A band-filling lower bound for the attractive Hubbard model on the triangular tube at n = 1/2

Spin-½ electrons move on an infinite one-dimensional lattice with sites A, B and C in each cell. Each cell's bonds, with the far end's cell offset in brackets, are of two types:
  α (legs): A–A(1), B–B(1), C–C(1), with t = 1
  β (rungs): A–B, A–C, B–C, with t = 1.5
Each site has four bonds.

  H = −Σ_bonds t T_ij + Σ_sites U d_i,

with T_ij = Σ_σ (c†_iσ c_jσ + h.c.), n_i = n_i↑ + n_i↓ and d_i = n_i↑ n_i↓. Here U = −1. There are n = 1/2 electrons per site, or 3/2 per cell, and e is the ground-state energy per site. How well does Pauli's principle for the Hubbard operators bound e?

Bounds are rounded outwards (lower ones down, upper ones up). Gaps and percentages come from the printed numbers.

All sites are equivalent, so a ground state averaged over lattice symmetries and spin rotations has ⟨n_iσ⟩ = 1/4. Split c_σ into ξ_σ = c_σ(1 − n_−σ) and η_σ = c_σ n_−σ. Their mean anticommutators are 3/4 and 1/4, with no cross term. On a site Σ_σ η†η = 2d and ξ†η = 0, so for any μ and λ, H − μN is a quadratic form in (ξ, η). Each level ε of the hopping matrix gives it the block [[ε − μ, ε − λ], [ε − λ, ε − μ − 0.5]]. Since 0 ≤ A†A ≤ {A, A†} for any sum A of these operators, the matching block of occupations lies between 0 and diag(3/4, 1/4). Its least energy f is the sum of the negative eigenvalues of that diagonal matrix times the form's block. They solve E² − τE + D = 0, with τ the product's trace and D its determinant. With both spins,
  e ≥ 0.5μ + 2 avg f(ε),
where avg is the mean over the levels.

At wave number k the levels solve ε³ + (6 cos k)ε² − (0.75 − 6 cos 2k)ε + 6.75 − 7.5 cos k + 2 cos 3k = 0. Let w sum the products of t over the walks of j steps from A to each site. By j:
    1: 1.5 on B, C; 1 on A(−1), A(1). Σw² = 6.5.
    2: 6.5 on A; 3 on B(−1), C(−1), B(1), C(1); 2.25 on B, C; 1 on A(−2), A(2). Σw² = 90.375.
    3: 19.125 on B, C; 16.5 on A(−1), A(1); 6.75 on B(−1), C(−1), A, B(1), C(1); 4.5 on B(−2), C(−2), B(2), C(2); 1 on A(−3), A(3). Σw² ≈ 1586.8.
    4: 90.375 on A; 58.5 on B(−1), C(−1), B(1), C(1); 52.3125 on B, C; 31 on A(−2), A(2); 27 on A(−1), A(1); 13.5 on B(−2), C(−2), B(2), C(2); 6 on B(−3), C(−3), B(3), C(3); 1 on A(−4), A(4). Σw² ≈ 31585.
The moment M_j = avg ε^j is (−1)^j w at the start, and M_2j = Σw². These and longer walks give M_1 = 0, M_2 = 6.5, M_3 = −6.75, M_4 = 90.375, M_5 = −210.9375, M_6 ≈ 1586.8, M_7 ≈ −5324.5 and M_8 ≈ 31585. Numbers marked ≈ are rounded from exact fractions, which the later steps use.

A site's |t| add up to 5, so x = ε/5 lies in [−1, 1], and any polynomial p(x) ≤ f there gives a bound. It suffices that p ≤ 0, p ≤ τ and p² − τp + D ≥ 0, which exact root isolation confirms. The mean of x^j is M_j/5^j, shown rounded where it is long.
  μ = −1.6, λ = −1.4: τ = ε + 1.475, D = −0.01875ε − 0.0375, p = −2.111x² + 1.236x − 0.203, and −0.8 + 2(−0.203 − 2.111 × 0.26) gives e ≥ −2.3038.
  μ = −2.7, λ = −2.4: τ = ε + 2.575, D = 0.01875ε + 0.03375, p = −0.781x⁴ + 1.266x³ − 0.632x² + 0.097x − 0.005, and −1.35 + 2(−0.005 − 0.632 × 0.26 + 1.266 × (−0.054) − 0.781 × 0.1446) gives e ≥ −2.0513.
  μ = −2.1, λ = −1.8: τ = ε + 1.975, D = 0.01875ε + 0.0225, p = 1.723x⁶ − 1.45x⁵ − 2.414x⁴ + 2.966x³ − 0.834x² + 0.008x − 0.001, and −1.05 + 2(−0.001 − 0.834 × 0.26 + 2.966 × (−0.054) − 2.414 × 0.1446 − 1.45 × (−0.0675) + 1.723 × 0.10156) gives e ≥ −1.9585.
For the last, with each entry rounded from its exact value:
ε | τ | D | roots | f | p
−5 | −3.025 | −0.071 | −3.048, 0.023 | −3.048 | −3.050
−3.75 | −1.775 | −0.048 | −1.802, 0.027 | −1.802 | −1.840
−2.5 | −0.525 | −0.024 | −0.568, 0.043 | −0.568 | −0.663
−1.25 | 0.725 | −0.001 | −0.001, 0.726 | −0.001 | −0.109
0 | 1.975 | 0.023 | 0.011, 1.964 | 0 | −0.001
1.25 | 3.225 | 0.046 | 0.014, 3.211 | 0 | −0.015
2.5 | 4.475 | 0.069 | 0.016, 4.459 | 0 | −0.004
3.75 | 5.725 | 0.093 | 0.016, 5.709 | 0 | −0.014
5 | 6.975 | 0.116 | 0.017, 6.958 | 0 | −0.002

Upper bounds come from trial states. Uncorrelated sites, filled at random so as to minimize just the on-site terms, have energy −0.25. A Hartree–Fock state with no appreciable local spins and about equal densities on all sites gives e ≤ −1.8626. Matrix-product states of bond dimension 16, 40 and 100 give e ≤ −1.8612, −1.8659 and −1.8673. A gap is the distance from a lower bound to −1.8673, relative to the energy −0.25 + 1.8673 = 1.6173 gained over the uncorrelated sites.

Higher degrees use longer walks:
highest degree allowed | μ | λ | lower bound | gap | seconds
2 | −1.6 | −1.4 | −2.3038 | 27% | 0.2
4 | −2.7 | −2.4 | −2.0513 | 11% | 0.2
6 | −2.1 | −1.8 | −1.9585 | 5.6% | 0.2
8 | −1.95 | −1.68 | −1.9164 | 3.0% | 0.3
12 | −1.81 | −1.55 | −1.8961 | 1.8% | 0.4
16 | −1.79 | −1.52 | −1.8895 | 1.4% | 0.6
24 | −1.77 | −1.51 | −1.8822 | 0.92% | 1

Bounding the two parts of H separately gives −1.8071 for the free band (at degree 24) and −0.25 for the on-site term, or −2.0571 together, a gap of 12%. The table's last row closes 92% of that. With λ = μ, so that no multiple of ξ†η = 0 is added to H − μ Σ c†c, degree 24 gives −2.0126 in place of −1.8822.

Anderson's bound instead spreads one cell of H − μN over equivalent terms of an operator h on the sites A0 B0 C0 A1 B1 C1, numbered from 1, and takes its lowest level over all particle numbers. Sites are named by position, so B1 is site B of cell 1. The best weights, at μ = −1.296, round to
  h = −3(T_14 + T_25 + T_36)/3 − 4.5(T_12 + T_13 + T_23 + T_45 + T_46 + T_56)/6 − 3(d_1 + d_2 + d_3 + d_4 + d_5 + d_6)/6 + 3.888(n_1 + n_2 + n_3 + n_4 + n_5 + n_6)/6.
With 0, 1, 2, … electrons the lowest levels are about 0.00, −1.85, −3.794, −3.73, −3.794, −3.55, −3.49, −3.24, −3.17, −1.10, 0.80, 2.88, 4.78. The proved minimum gives e ≥ [−3.7942 − 1.296 × 1.5]/3 ≥ −1.9128. A separate certificate, not shown, has less rounded coefficients, and its own minimum over all particle numbers gives −1.9127.
Below, U varies, and new upper bounds are from mean-field states.
U | separate parts | degree 24 | cluster | upper bound
−0.25 | −1.8696 | −1.8245 | −1.8513 | −1.8157
−0.5 | −1.9321 | −1.8414 | −1.8705 | −1.8313
−1 | −2.0571 | −1.8822 | −1.9127 | −1.8673
−2 | −2.3071 | −1.9806 | −2.0122 | −1.9251
−4 | −2.8071 | −2.2313 | −2.2565 | −2.0706
The cluster never beats the degree-24 bound here.

Result: −1.8822 ≤ e ≤ −1.8673, a gap of 0.92%. The lower bound comes from band filling at degree 24, by a separate certificate that is not shown.